Is there a gap in a qubit chain with the moves 0000 ↔ 1111 and 0001 ↔ 1000?

Each site of an infinite chain has the states |0⟩, |1⟩, and H = Σhᵢ, where hᵢ acts on 4 consecutive sites as P₁ + P₂ + P₃, with orthogonal projectors on
P₁: |0000⟩ + |1111⟩
P₂: |0001⟩ − 3|1000⟩
P₃: |0011⟩
Bound Δ, the infimum of the positive spectrum over all finite defects and domain walls between zero-energy states.

All bounds are rounded outwards (lower ones down, upper ones up). The percentage width comes from the printed bounds, as does the percentage after “at least”, which is rounded down.

Up to period 3, the repeating patterns on which no term acts are 01, 001 and 011.

Upper bounds. H maps a finite defect in such patterns only to other shapes and positions of it, and any positive level among these is at least Δ (z is the Bloch phase per step, tried at ±1). A search of hundreds of defects for low levels gave these examples:
- …1010 01 1010… cannot move. On it H = 1.
- …0101 11 1010… reaches more than 1000 shapes. Keeping 3, 10, 40, 200, 1000 of them, always adding the narrowest neighbour (widths up to 5, 7, 9, 11, 13), and minimizing ⟨H²⟩/⟨H⟩, which ignores zero modes, gives Δ ≤ 0.448, 0.339, 0.317, 0.307, 0.301, the last at z = 1.

On 5 sites, h₁+h₂ splits the strings on which it acts into connected classes:
00000 01111 11110: [[2,1,1], [1,1,0], [1,0,1]]/2, eigenvalues 0, 1/2, 3/2
00001 00010 01000 10000 11111: [[6,0,−3,0,5], [0,1,0,−3,0], [−3,0,9,0,0], [0,−3,0,14,5], [5,0,0,5,10]]/10, characteristic polynomial x(400x⁴ − 1600x³ + 2100x² − 1000x + 109), eigenvalues 0, 0.152, 0.823, 1.18, 1.85
00011 10001 11000: [[11,−3,0], [−3,10,−3], [0,−3,9]]/10, characteristic polynomial (x − 1)(100x² − 200x + 81), eigenvalues (10 − √19)/10, 1, (10 + √19)/10
00110 (and 2 more with this spectrum): 1

On 7 sites, h₁+h₂+h₃+h₄ has these classes:
0000000 0001111 0011110 0111100 1000111 1100011 1110001 1111000: [[20,5,5,5,0,0,0,5], [5,16,0,0,−3,0,0,0], [5,0,15,0,0,0,0,0], [5,0,0,5,0,0,0,0], [0,−3,0,0,20,−3,0,0], [0,0,0,0,−3,20,−3,0], [0,0,0,0,0,−3,10,−3], [5,0,0,0,0,0,−3,14]]/10, eigenvalues 0.269, 0.742, 1.07, 1.41, …
the 16 strings connected to 0000001: eigenvalues 0.0598, 0.102, 0.150, 0.317, …
the 24 strings connected to 0000011: eigenvalues 0.0134, 0.0248, 0.166, 0.286, …
the 17 strings connected to 0000111: eigenvalues 0.0582, 0.547, 0.615, 0.627, …
0010011 (and 15 more with this spectrum): 1

Lower bounds. Let εₘ be the least nonzero level of m consecutive terms with open ends. Terms more than 3 apart commute, so their products are ≥ 0, and ‖h‖ ≤ 1. Squaring the block and adding its translates, as Knabe did, then gives Δ ≥ (mεₘ − 3²)/(m − 3), which no length below makes positive. More flexibly, a semidefinite program makes Σᵢⱼhᵢhⱼ/(m − |i − j|) − γΣhᵢ/m + Y⊗1 − 1⊗Y ≥ 0 on the block, where Y acts on the excited states of m − 1 terms, within each class of strings that they connect. Over all translates Y cancels and only distant products are missing, so H² ≥ γH and Δ ≥ γ.
m | largest matrix | εₘ ≥ | in the class of | unknowns in Y | γ | seconds
4 | 24 | 0.0133 | 0000011 | 127 | fails (≈ −0.25) | 0.04
5 | 48 | 0.0149 | 00000011 | 641 | 0.102 | 0.3
6 | 104 | 0.0162 | 000000111 | 3001 | 0.276 | 6
7 | 208 | 0.0163 | 0000000111 | – | not run | 0.06

What mattered at m = 5. Each version of that inequality is limited by a worst block state (uncertified), whose products at distance 0, 1, … add up to about the best γ, in units of its energy. With Y = 0 it has 57, 6, 3, 34, <1% of its energy on successive terms, whereas Y forces equal shares.
version | % of its energy in the leading parts of h | products by distance | γ
Y = 0 | P₂: 58, P₃: 34, P₁: 8 | 1.000, −0.351, 0.242, −2.007, ≈0 | none
no products beyond distance 3 | P₁: 63, P₃: 20, P₂: 17 | 1.0000, −0.1664, −0.3995, −0.4230 | 0.0110
full | P₁: 64, P₃: 20, P₂: 16 | 1.000, −0.145, −0.416, −0.400, 0.063 | 0.102

So 0.276 ≤ Δ ≤ 0.301, a width of 8.3% of the upper bound. The level ε₇ ≤ 0.0164, with 16, 15, 32, 26, 9, 2, <1% of its energy on successive terms, lies at least 94% below Δ: the ends put it inside the bulk gap.